Quantum Max Cut on a graph with 7 vertices and 7 edges

On 7 qubits, hᵢⱼ = (1 − SWAPᵢⱼ)/2 projects on a singlet. Bound the top eigenvalue λ of Σ hᵢⱼ over the 7 edges 1–2, 2–3, 2–5, 4–5, 5–6, 5–7, 6–7.

Bounds are rounded outwards (lower ones down, upper ones up). Percentages come from the printed bounds, and the share of λ that the matching achieves is rounded down.

Any state's score bounds λ from below. A maximum cut, {1,3,5,7} | {2,4,6}, misses 5–7, and scores 6/2 as a product state. Singlets on the matching 1–2, 4–5, 6–7 leave 1/4 on the other edges, and score 3 + 4/4 = 4.

From above, a star of d edges has Σh ≤ (d+1)/2, so the positive parts of 2⟨h⟩ − 1 form a fractional matching. Its dual, yᵢ + yⱼ ≥ 1 with y = 1 on {2,5,7} (0 elsewhere), gives λ ≤ (7 + 3)/2 = 5.

Squares of Hermitian operators are nonnegative, and expand by h² = h and {hᵢⱼ, hᵢₖ} = (hᵢⱼ + hᵢₖ − hⱼₖ)/2.
  (5 − 3(h₁₂ + h₂₃) − h₂₅)² = 25 − 15(h₁₂ + h₂₃) − 6h₂₅ − 4.5h₁₃ − 1.5(h₁₅ + h₃₅), weight 4
  (5 − 2h₂₅ − 4h₄₅)² = 25 − 12h₂₅ − 20h₄₅ − 4h₂₄, weight 3
  (3 − 2(h₅₆ + h₅₇ + h₆₇))² = 9 − 6(h₅₆ + h₅₇ + h₆₇), weight 10
The weighted sum is ≥ 0, with constant 4×25 + 3×25 + 10×9 = 265. Dropping non-edges, each coefficient of −h should reach 60:
  1–2, 2–3: 4×15 = 60
  2–5: 4×6 + 3×12 = 60
  4–5: 3×20 = 60
  5–6, 5–7: 10×6 = 60
  6–7: 10×6 = 60
So λ ≤ 265/60 < 4.4167.

Diagonalization certifies 4.35463 ≤ λ ≤ 4.35464. Measured from the lower end, the stars are 15% off and these squares 1.4%. At level k of a hierarchy, a semidefinite program finds the best sum of squares of degree-k polynomials in Paulis or swaps:
  Pauli level 1 (12 moments): λ ≤ 5.8751, 35% off
  swap level 1 (53 moments): λ ≤ 4.3576, 0.068% off
  Pauli level 2 (53 moments): λ ≤ 4.35464, <0.001% off
  swap level 2 (89 moments, 0.4 s): λ ≤ 4.35464, <0.001% off

Uncertified ⟨h⟩ at swap level 1 (in brackets, the top eigenstate), for one edge of each symmetry class: 0.72 (0.72) on 1–2, 0.48 (0.47) on 2–5, 0.94 (0.94) on 4–5, 0.25 (0.25) on 5–6, 1.00 (1.00) on 6–7. Summed before rounding, the relaxation puts 2.858 on 1–2, 2–3, 2–5, 4–5, whose top eigenvalue is ≈ 2.855. That constraint alone gives 4.35464, closing over 99% of the gap.

Total spin 7/2 scores 0. For each lower total spin S, the top eigenvalue, and its bound from swap level 1 with ⟨hS²⟩ = S(S+1)⟨h⟩ imposed:
  S = 5/2, irrep [6,1], dimension 7 − 1 = 6: x/2 ≈ 2.631, where x³ − 9x² + 21x − 7 = 0; bound 2.631
  S = 3/2, irrep [5,2], dimension 21 − 7 = 14: x/2 ≈ 3.789, where x⁴ − 16x³ + 84x² − 164x + 84 = 0; bound 3.839
  S = 1/2, irrep [4,3], dimension 35 − 21 = 14: x/2 ≈ 4.355, where x³ − 19x² + 115x − 221 = 0; bound 4.357
Only S = 1/2 has a bound reaching λ.

By the printed squares alone, the matching achieves 4/4.4167 ≥ 90.5% of λ.